Ground-state energy of soft matter in 3 dimensions with the soft-core repulsion 1/(1 + (r/0.85)⁶)

Identical classical particles lie in 3 dimensions at mean density 1, with the pair energy v(r) = 1/(1 + (r/0.85)⁶). They may coincide. Bound e₀, the infimum of the energy per particle e over all periodic configurations, with any cell and any number of particles in it.

Bounds are rounded outwards (lower ones down, upper ones up). Unless stated otherwise, gaps come from the printed bounds, and shares of the gap are rounded so that they add up.

Poisson summation gives, for any smooth and rapidly falling radial h,
e = [ĥ(0) − h(0)]/2 + ½ Σ n (v − h)(r) + ½ Σ m ĥ(k),
where n is the mean number of partners at distance r, m ≥ 0 is the Bragg intensity at |k| > 0 (1 for each reciprocal vector of a lattice), and transforms use exp(−2πik·x). The first term is Cohn and Kumar's bound if h ≤ v and ĥ ≥ 0. Numerically v̂(0) = 4.0408, and v̂ dips to −0.082 at k = 1.00, so h = v isn't allowed. The bcc crystal has its first Bragg shell at 1.122, and putting that at the dip would take (1.122/1.00)³ = 1.4 particles per site.

The best trial crystal from a wider scan, and four of its rivals, with each pair on a site costing v(0) = 1. Both v and e use the unrounded r, and e covers all shells, with the tail bounded.
crystal | per site | first three r (n) on other sites | v(r) | e, at most
fcc | 2 | 1.414 (24), 2 (12), 2.449 (48) | 0.0450, 0.00586, 0.00174 | 1.1557
body-centred tetragonal (c/a = 1.4) | 2 | 1.412 (16), 1.419 (8), 1.987 (4) | 0.0455, 0.0442, 0.00610 | 1.1557
ideal hcp | 2 | 1.414 (24), 2 (12), 2.309 (4) | 0.0450, 0.00586, 0.00248 | 1.1557
bcc | 1 | 1.091 (8), 1.26 (6), 1.782 (12) | 0.183, 0.0862, 0.0116 | 1.1806
fcc | 1 | 1.122 (12), 1.587 (6), 1.944 (24) | 0.159, 0.0230, 0.00694 | 1.1811
Thick alternating slabs of two crystals do better: body-centred tetragonal (c/a = 1.4) with 2 per site (volume 0.94 per particle, e ≤ 1.2384) and body-centred tetragonal (c/a = 1.4) with 1 per site (volume 1.13 per particle, e ≤ 0.9519). The lever rule gives them 13/19 and 6/19 of the particles, so e₀ ≤ 1.1480.

A certificate of degree 3. With x = 0.3πr² and y = πk²/0.3, the transform takes x, x², x³ times e⁻ˣ to 1.5 − y, 3.75 − 5y + y², 13.125 − 26.25y + 10.5y² − y³ times 0.3^(−3/2) e⁻ʸ. So
h = (0.999 − 0.576x + 0.116x² − 0.00542x³) e⁻ˣ has
ĥ = 0.3^(−3/2) (0.4988625 + 0.138275y + 0.05909y² + 0.00542y³) e⁻ʸ.
Interval arithmetic proves h ≤ v and ĥ ≥ 0. It's nearly tight at r = 0 (v = 1.000, h = 0.9990), r = 1.33 (v = 0.06379, h = 0.06343) and r = 2.42 (v = 0.001874, h = 0.001773). With ĥ(0) = 3.0360 it gives e₀ ≥ 1.01.

Higher degrees, verified in the same way, with the best of five widths. Gaps are relative to the correlation energy, 0.8724, by which the upper bound undercuts the 2.0204 of uncorrelated particles. The shells (uncertified) are the first with a weight over 0.001 in the relaxed optimum, the cheapest n, m ≥ 0 that obey Poisson's formula to that degree. No configuration need have them.
degree | x/πr² | r (n) | k (m) | lower bound | gap | seconds (for that width)
3 | 0.3 | 0 (0.44), 1.332 (22.8), 2.417 (88.5) | – | 1.027 | 14% | 0.05
7 | 0.3 | 0 (0.44), 1.303 (20.5), 2.255 (61.4) | 1.049 (18.8) | 1.0623 | 9.8% | 0.06
15 | 0.3 | 0 (0.48), 1.302 (19.9), 2.154 (41.8) | 1.004 (13.5), 1.731 (73.5) | 1.0800 | 7.8% | 0.1
27 | 0.3 | 0 (0.48), 1.302 (19.9), 2.13 (36.7) | 1.001 (13.4), 1.64 (24.7) | 1.0834 | 7.4% | 0.2
41 | 0.3 | 0 (0.48), 1.302 (19.9), 2.133 (36.8) | 1.002 (13.4), 1.641 (24.8) | 1.0844 | 7.3% | 0.5
So 1.0844 ≤ e₀ ≤ 1.1480.

The gap, from unrounded values, shell by shell in the best trial state (within a slab, m is multiplied by its density):
crystal, per site | shell | n or m | share of gap
body-centred tetragonal, 2 | r = 0 | 1 | under 0.1%
body-centred tetragonal, 2 | r = 1.383 | 16 | 5.9%
body-centred tetragonal, 2 | k = 0.884 | 8.51 | 39.7%
body-centred tetragonal, 2 | k = 1.017 | 4.26 | 0.2%
body-centred tetragonal, 1 | r = 1.167 | 8 | 11.3%
body-centred tetragonal, 1 | r = 1.173 | 4 | 5.0%
body-centred tetragonal, 1 | k = 1.048 | 7.08 | 0.9%
body-centred tetragonal, 1 | k = 1.206 | 3.54 | 2.5%
The density difference between the slabs, which is intensity near k = 0, supplies 18.3%. Farther shells supply 16.2%.

The last h also proves e₀ ≥ 1.5844ρ − 0.5 at every density ρ. If no two particles are closer than r₀, h ≤ v is only needed beyond it, and degree 41 gives e ≥ 1.0995 for r₀ = 0.2, e ≥ 1.1175 for r₀ = 0.3 and e ≥ 1.1576 for r₀ = 0.5. So no configuration that keeps all particles 0.5 apart can reach e₀.